Ground-state phase diagram of the Ising model on the Shastry–Sutherland lattice

The infinite Shastry–Sutherland lattice has sites (1,−2), (−2,−1), (2,1), (−1,2), repeated with periods (6,0) and (0,6), with metric R² = x² + y². Each site has a spin σ = ±1, and H = Σ J σᵢσⱼ, counting each pair once, with couplings labelled by symmetry class.

class | R² | example | pairs per site
1 | 8 | (4,−1) to (2,1) | 1/2
2 | 10 | (2,1) to (−1,2) | 2
4 | 32 | (1,−2) to (5,2) | 1/2
9 | 72 | (1,−2) to (−5,4) | 1

Bound the ground-state energy per site, E₀, for all real J₁, J₂, J₄ and J₉.

With spatial averages C = ⟨σᵢσⱼ⟩, the energy per site is E = (1/2)J₁C₁ + 2J₂C₂ + (1/2)J₄C₄ + J₉C₉. An inequality that holds in every state of a small cluster can be averaged over all the cluster's symmetry images. That makes it a linear constraint on these moments in any configuration, periodic or not. Below, a, b, c, … are the values on a cluster's sites, in order, and brackets give the classes of their pairs.

On the triangle a (1,−2), b (2,1), c (5,2) [ab, bc in class 2; ac in 4], ⟨(a−b+c)²⟩ = 3 − 4C₂ + 2C₄ ≥ 1, as the sum is odd, so L₁ = 1 − 2C₂ + C₄ ≥ 0.
On the sites of L₁, (a+b+c)² ≥ 1 gives L₂ = 1 + 2C₂ + C₄ ≥ 0.
On the triangle a (2,1), b (−1,2), c (1,4) [bc in 1; ab, ac in 2], (b+c−a)² ≥ 1 gives L₃ = 1 + C₁ − 2C₂ ≥ 0.
On the sites of L₃, (a+b+c)² ≥ 1 gives L₄ = 1 + C₁ + 2C₂ ≥ 0.
On a (4,−1), b (2,1), c (−1,2), d (5,−4) [ab in 1; bc, da in 2; cd in 9], one of a = b, b = c, c ≠ d, d = a must fail. Their failure rates obey (1 − C₁)/2 + 2(1 − C₂)/2 + (1 + C₉)/2 ≥ 1, or L₅ = 2 − C₁ − 2C₂ + C₉ ≥ 0.
On the sites of L₅, one of a = b, b ≠ c, c ≠ d, d ≠ a must fail. Their failure rates obey (1 − C₁)/2 + 2(1 + C₂)/2 + (1 + C₉)/2 ≥ 1, or L₆ = 2 − C₁ + 2C₂ + C₉ ≥ 0.
On a (4,5), b (5,2), c (1,−2), d (−2,−1) [ab, cd in 2; bc in 4; da in 9], one of a = b, b = c, c = d, d ≠ a must fail. Their failure rates obey 2(1 − C₂)/2 + (1 − C₄)/2 + (1 + C₉)/2 ≥ 1, or L₇ = 2 − 2C₂ − C₄ + C₉ ≥ 0.
On a (1,−2), b (5,2), c (4,5), d (−2,−1) [bc, da in 2; ab in 4; cd in 9], one of a = b, b ≠ c, c ≠ d, d ≠ a must fail. Their failure rates obey (1 − C₄)/2 + 2(1 + C₂)/2 + (1 + C₉)/2 ≥ 1, or L₈ = 2 + 2C₂ − C₄ + C₉ ≥ 0.

These, with the obvious 1 − C₁ ≥ 0, 1 − C₄ ≥ 0, 1 + C₉ ≥ 0 and 1 − C₉ ≥ 0, enclose a polytope with 11 vertices. As E is linear, its least value at a vertex bounds E₀ from below.

vertex | k with Lₖ = 0 | C₁ | C₂ | C₄ | C₉ | E
I | 1, 3, 5, 7 | 1 | 1 | 1 | 1 | (J₁ + 4J₂ + J₄ + 2J₉)/2
II | 2, 4, 6, 8 | 1 | −1 | 1 | 1 | (J₁ − 4J₂ + J₄ + 2J₉)/2
III | 1, 2, 3, 4 | −1 | 0 | −1 | 1 | (2J₉ − J₁ − J₄)/2
IV | 1, 2, 5, 6 | 1 | 0 | −1 | −1 | (J₁ − J₄ − 2J₉)/2
V | 1, 3, 5, 7 | 0 | 1/2 | 0 | −1 | J₂ − J₉
VI | 2, 4, 6, 8 | 0 | −1/2 | 0 | −1 | −J₂ − J₉
VII | 3, 4, 7, 8 | −1 | 0 | 1 | −1 | (J₄ − J₁ − 2J₉)/2
VIII | 5, 6, 7, 8 | 1 | 0 | 1 | −1 | (J₁ + J₄ − 2J₉)/2
IX | 1, 2 | 1 | 0 | −1 | 1 | (J₁ − J₄ + 2J₉)/2
X | 3, 4 | −1 | 0 | 1 | 1 | (J₄ + 2J₉ − J₁)/2
XI | 1, 2, 3, 4 | −1 | 0 | −1 | −1 | (−J₁ − J₄ − 2J₉)/2

Periodic structures realize these:
I: σ = +1 everywhere.
II: σ = −1 only where x ≡ 1 mod 2 (4-site cell).
III: σ = −1 only where y ≡ 2 mod 3 (4-site cell).
IV: σ = −1 only where y ≡ 1, 8, 10, 11 mod 12 (8-site cell).
V: σ = −1 only where y ≡ 1, 2, 4, 5 mod 12 (8-site cell).
VI: σ = −1 only where y ≡ 1, 4, 8, 11 mod 12 (8-site cell).
VII: σ = −1 only where y ≡ 0, 1 mod 4 (8-site cell).
VIII: σ = −1 only at (−1,−4), (−5,−2), (1,−2), (4,−1), (10,−1), (2,1), (8,1), (−1,2), (5,2), (1,4), (7,4), (−2,5), (4,5), (−4,7), (2,7), (5,8), with periods (12,12), (12,−12) (32-site cell).
IX: σ = −1 only at (−2,−7), (4,−7), (−4,−5), (2,−5), (−1,−4), (5,−4), (1,−2), (7,−2), (4,−1), (10,−1), (2,1), (8,1), (−7,2), (−1,2), (−5,4), (1,4), with periods (12,12), (12,−12) (32-site cell).
X: σ = −1 only at (1,−8), (4,−7), (−4,−5), (5,−4), (−5,−2), (1,−2), (−8,−1), (10,−1), (−4,1), (2,1), (−1,2), (5,2), (−5,4), (−2,5), (2,7), (−1,8), with periods (12,12), (12,−12) (32-site cell).
XI: σ = −1 only at (1,−8), (−2,−7), (4,−7), (1,−2), (7,−2), (−8,−1), (−2,−1), (2,1), (8,1), (−7,2), (−1,2), (7,4), (−4,7), (2,7), (−1,8), (5,8), with periods (12,12), (12,−12) (32-site cell).

As all 11 are realized, the bound is always exact. A realized vertex is a ground state wherever no adjacent vertex (in brackets) is lower, for example:
IX: 2J₂ + J₄ ≥ 0 (I), J₄ ≥ 2J₂ (II), J₁ ≤ 0 (III), J₉ ≤ 0 (IV).
X: J₁ + 2J₂ ≥ 0 (I), J₁ ≥ 2J₂ (II), J₄ ≤ 0 (III), J₉ ≤ 0 (VII).
XI: J₉ ≥ 0 (III), J₁ ≥ 0 (IV), J₁ + 2J₂ + J₄ ≥ 0 (V), J₁ + J₄ ≥ 2J₂ (VI), J₄ ≥ 0 (VII).

The last table starts from the box in which each moment has its own range, and admits the Lₖ by cluster size. It counts the region's vertices and those that a structure realizes. The searches whose results were kept took 0.3 s.

inequalities | vertices | realized | relative volume
none | 16 | 2 | 3.43
up to 3 sites | 10 | 8 | 1.14
up to 4 sites | 11 | 11 | 1.00